8 repelling beads joined by 18 springs into a bipyramid over a 6-gon

Classical beads a to h move in three dimensions. Each of the springs ab, af, ag, ah, bc, bg, bh, cd, cg, ch, de, dg, dh, ef, eg, eh, fg, fh has the energy r²/2, and each of the 28 pairs of beads adds 1/r, r being their distance. Springs can cross. Enclose the lowest energy E₀.

Bounds are rounded outwards (lower ones down, upper ones up), the best c down, and energies in other dimensions up. Gaps come from the printed bounds.

For any w > 0, 1/r ≥ m(w) − wr²/2 with m = (3/2)w^(1/3), and equality at w = 1/r³. Giving each pair a weight w leaves Σ m(w) plus a quadratic form in the positions, with the matrix Ω = L − L(w), where L is the springs' graph Laplacian and L(w) that of the weights. So Ω ⪰ 0 proves E₀ ≥ Σ m(w).

Equal weights. The degrees are 4, 4, 4, 4, 4, 4, 6, 6, and det(λ − L) = λ(λ − 3)²(λ − 5)²(λ − 6)²(λ − 8). Its lowest nonzero root, 3, must cover the eigenvalue 8w of L(w), so w = 0.375 and E₀ ≥ 30.28.

Paths. There are 18, 10 pairs at graph distances D = 1, 2. Try w = c/D³. By Cauchy–Schwarz a pair's r² is at most D times the sum of r² along a shortest path, so it loads each spring there by c/D², shared equally among such paths. The loads, divided by c, are
ag ah bg bh cg ch dg dh eg eh fg fh: 1 + (4/3)/4 = 1.3333
ab af bc cd de ef: 1 + (2/3)/4 = 1.1667
Loads up to 1 keep Ω ⪰ 0, so c ≈ 0.7500. The unrounded c gives m ≈ 1.3628, 0.6814 and E₀ ≥ 31.34. Testing Ω directly allows c = 0.8275, for 32.38.

Free weights. E is convex in the Gram matrix of the beads, so its minimum in 7 dimensions is easy to find, and its unrounded distances give the best w, here rounded down.
pairs | D | r | w | m
ab af bc cd de ef | 1 | 1.031 | 0.913 | 1.4552
ag ah bg bh cg ch dg dh eg eh fg fh | 1 | 1.145 | 0.665 | 1.3093
ac ae bd bf ce df | 2 | 1.785 | 0.175 | 0.8390
ad be cf | 2 | 2.061 | 0.114 | 0.7273
gh | 2 | 0.999 | 1 | 1.5000
Ω has the diagonal 0.38, 0.38, 0.38, 0.38, 0.38, 0.38, 1.01, 1.01, and exact elimination finds only the positive pivots 0.380, 0.360, 0.293, 0.190, 0.02, 0.01, 0.005. So E₀ ≥ 33.158. Weights of 14 digits (<0.01 s) give 33.173696, and with the best of 150 descents in 3D,
33.173696 ≤ E₀ ≤ 33.173697.

Relative to the upper bound, the gap is 8.7% with equal weights, 5.5% with paths, 2.4% with the best c and under 0.0001% with free weights. The relaxed optimum spans 3 dimensions (numerically), with Σx² = 3.19, 3.19, 0.499 along its principal axes. The best energies found in 1D (43.1067) and in 2D (34.1548) obey the same bound.